Temple and Schur bounds for Mn₃ as a triangle

Sites 1, 2 are Mn²⁺ (s = 5/2); site 3 is Mn³⁺ (s = 2). H = Σ J Sᵢ·Sⱼ over 3 bonds (model values, cm⁻¹):
J = 10 on 1–3
J = 8 on 1–2
J = 5 on 2–3
Bound E(S), the lowest energy of total spin S, and find the ground state's spin.

Bounds are rounded outwards (lower ones down, upper ones up), and the squared elements w and the terms of Schur's sum are rounded up. Errors and differences come from the printed numbers.

With S(…) summing spins, H is H₀ = 5 S₂·S₃ + 8 S₁·S(2,3) plus V = 2 S₁·S₃. If S(2,3) has spin a, H₀ has Kambe's levels ε = −1.5 a(a+1) + 4 S(S+1) − 71.875. Also 2 S₁·S₃ ≥ −2×2×(5/2 + 1) = −14.

By Weyl, a sector's nth level is at least its nth ε − 14; ρ is this bound for n = 2. Its first Kambe state has ⟨H⟩ = η ≥ E, where each bond of V adds J × projection factors × the dot product of the groups it joins. V's squared elements w to other states follow from 6j symbols, and only nonzero ones are listed. Temple gives E ≥ η − Σw/(ρ − η) if η < ρ. The Schur complement gives E ≥ L if L < ρ and Σ w/(ε − 14 − L) ≤ η − L.

S = 2, 5 multiplets: a = 9/2 at ε = −85, 7/2 at −71.5, 5/2 at −61, 3/2 at −53.5, …
  η = −85 + 2×(4/9)×(−55/4) = −875/9, between −97.2223 and −97.2222, and ρ = −85.5.
  To a = 7/2 at −71.5: w = 2²×125/81 < 6.173
  Temple: E ≥ −97.2223 − 6.173/11.7222 ≥ −97.749.
  Schur: L = −97.728 works, as 6.173/12.228 ≤ 0.5049 ≤ 0.5057.

S = 1, 3 multiplets: a = 7/2 at ε = −87.5, 5/2 at −77, 3/2 at −69.5.
  η = −87.5 + 2×(26/63)×(−45/4) = −1355/14, between −96.7858 and −96.7857, and ρ = −91.
  To a = 5/2 at −77: w = 2²×90/49 < 7.347
  Temple: E ≥ −96.7858 − 7.347/5.7857 ≥ −98.056.
  Schur: L = −97.858 works, as 7.347/6.858 ≤ 1.0714 ≤ 1.0722.

S = 0, 1 multiplet: a = 5/2 at ε = −85.
  η = −85 + 2×(12/35)×(−35/4) = −91, which is E.

Diagonalization certifies −97.56882 ≤ E(2) ≤ −97.56881. Errors from that upper end, relative to η − E ≈ −97.2222 + 97.56881 = 0.34661, with Schur and Ritz keeping the lowest Kambe states exactly:
  Weyl: ≥ −99 (413%)
  Temple: ≥ −97.749 (52%)
  1 state: ≥ −97.728 (46%), ≤ −97.2222 (100%)
  2 states: ≥ −97.5738 (1.4%), ≤ −97.557 (3.4%)
  3 states: ≥ −97.56894 (0.038%), ≤ −97.56851 (0.087%)
Second-order perturbation theory, −97.2222 − 6.173/13.5 ≈ −97.679, is too low by 32% of η − E.

For other spins Weyl gives E(3) ≥ −75 from a = 9/2, E(4) ≥ −43 from a = 9/2, E(5) ≥ −3 from a = 9/2, and no less for the rest. That leaves S = 1 and 2 open. With every sector diagonalized, E(2) ≤ −97.56881 and any other spin has E ≥ −97.2935, so 2 is lowest, by at least 0.27531 cm⁻¹.